Smearing bounds for an electron gas in three bands

Point charges Z fill space on a rigid background of charge density −3/(4πr_s³), with Coulomb forces, in Hartree units. We bound the ground-state energy per particle, ε, at r_s = 0.2, 2, 8 and 50.

Species | Fixed share | Z | Principal masses | Statistics
A | 0.5 | 1 | 1, 1, 5 | Fermi, four flavours
B | 0.3 | 1 | 4, 4, 8 | Fermi, twelve flavours
C | 0.2 | 1 | 8, 8, 16 | Fermi, eight flavours

Bounds are rounded outwards (lower ones down, upper ones up), and each species' trial energy is rounded up. Gaps come from the printed numbers.

Following Lieb and Narnhofer, smear each charge over a radius R, with a share Q(y) of it within yR. By Newton's theorem that lowers the repulsion, and with the self-energies Z²α/R added the electrostatic energy is positive. Here α = (1 + ∫₀¹Q²/y² dy)/2. The background costs ZβR²/(2r_s³) more, with β = ∫₀¹y² dQ. The best R = r_s∛(Zα/β) bounds the potential energy by −cZ^(5/3)/r_s, where c = (3/2)∛(α²β).

(a) The density ∝ y²(1 + 2y)(1 − y³) has Q = (72/67)y⁵ + (120/67)y⁶ − (45/67)y⁸ − (80/67)y⁹, so Q²/y² = (5184/4489)y⁸ + (17280/4489)y⁹ + (14400/4489)y¹⁰ − (6480/4489)y¹¹ − (22320/4489)y¹² − (19200/4489)y¹³ + (2025/4489)y¹⁴ + (7200/4489)y¹⁵ + (6400/4489)y¹⁶. Then 2α = 1 + 576/4489 + 1728/4489 + 14400/49379 − 540/4489 − 22320/58357 − 9600/31423 + 135/4489 + 450/4489 + 6400/76313 = 92490966/76389313, and β = 360/469 + 90/67 − 36/67 − 720/737 = 3078/5159. So ∛(α/β) = 1.005 and c ≤ 0.9037.

(b) The density ∝ y³(1 + 3y)(1 − y²) has Q = (28/23)y⁶ + (72/23)y⁷ − (21/23)y⁸ − (56/23)y⁹, so Q²/y² = (784/529)y¹⁰ + (4032/529)y¹¹ + (4008/529)y¹² − (6160/529)y¹³ − (7623/529)y¹⁴ + (2352/529)y¹⁵ + (3136/529)y¹⁶. Then 2α = 1 + 784/5819 + 336/529 + 4008/6877 − 440/529 − 2541/2645 + 147/529 + 3136/8993 = 7631529/6429995, and β = 21/23 + 56/23 − 84/115 − 504/253 = 791/1265. So ∛(α/β) = 0.9827 and c ≤ 0.9059.

(c) The density ∝ y³(1 + 3y²)(1 − y²) has Q = (10/7)y⁶ + (15/7)y⁸ − (18/7)y¹⁰, so Q²/y² = (100/49)y¹⁰ + (300/49)y¹² − (135/49)y¹⁴ − (540/49)y¹⁶ + (324/49)y¹⁸. Then 2α = 1 + 100/539 + 300/637 − 9/49 − 540/833 + 324/931 = 2653824/2263261, and β = 15/14 + 12/7 − 15/7 = 9/14. So ∛(α/β) = 0.9698 and c ≤ 0.9069.

The uniform ball has α = β = 3/5 and c = 9/10, the best of these. Ideal Fermi seas, with the masses' geometric mean, bound the kinetic energy by (0.5 × 0.25644 + 0.3 × 0.029757 + 0.2 × 0.014878)/r_s² = 0.14012/r_s². From above, fermions take the best of a Fermi sea, a polarized one and a polarized determinant of Gaussians on a bcc lattice. The species are either mixed but independent, or apart in neutral domains, and the table has each one's energy per particle.

r_s | 0.2 | 2 | 8 | 50
ε ≥, (a) | −1.016 | −0.4169 | −0.1108 | −0.01802
ε ≥, (b) | −1.027 | −0.4180 | −0.1111 | −0.01807
ε ≥, (c) | −1.032 | −0.4185 | −0.1112 | −0.01809
ε ≥, uniform balls | −0.997 | −0.4150 | −0.1104 | −0.01795
A mixed | 5.045 (sea) | −0.0724 (sea) | −0.0489 (crystal) | −0.01165 (crystal)
B mixed | −0.091 (sea) | −0.1679 (crystal) | −0.0583 (crystal) | −0.01093 (crystal)
C mixed | −0.463 (sea) | −0.1854 (crystal) | −0.0559 (crystal) | −0.00986 (crystal)
ε ≤, mixed | 2.403 | −0.1236 | −0.0531 | −0.01107
A apart | 8.456 (sea) | −0.0703 (sea) | −0.0556 (crystal) | −0.01428 (crystal)
B apart | 0.413 (sea) | −0.2078 (crystal) | −0.0816 (crystal) | −0.01598 (crystal)
C apart | −0.340 (sea) | −0.2769 (crystal) | −0.0905 (crystal) | −0.01654 (crystal)
ε ≤, apart | 4.284 | −0.1528 | −0.0703 | −0.01524
best gap/(0.9/r_s) | 76% | 58% | 36% | 15%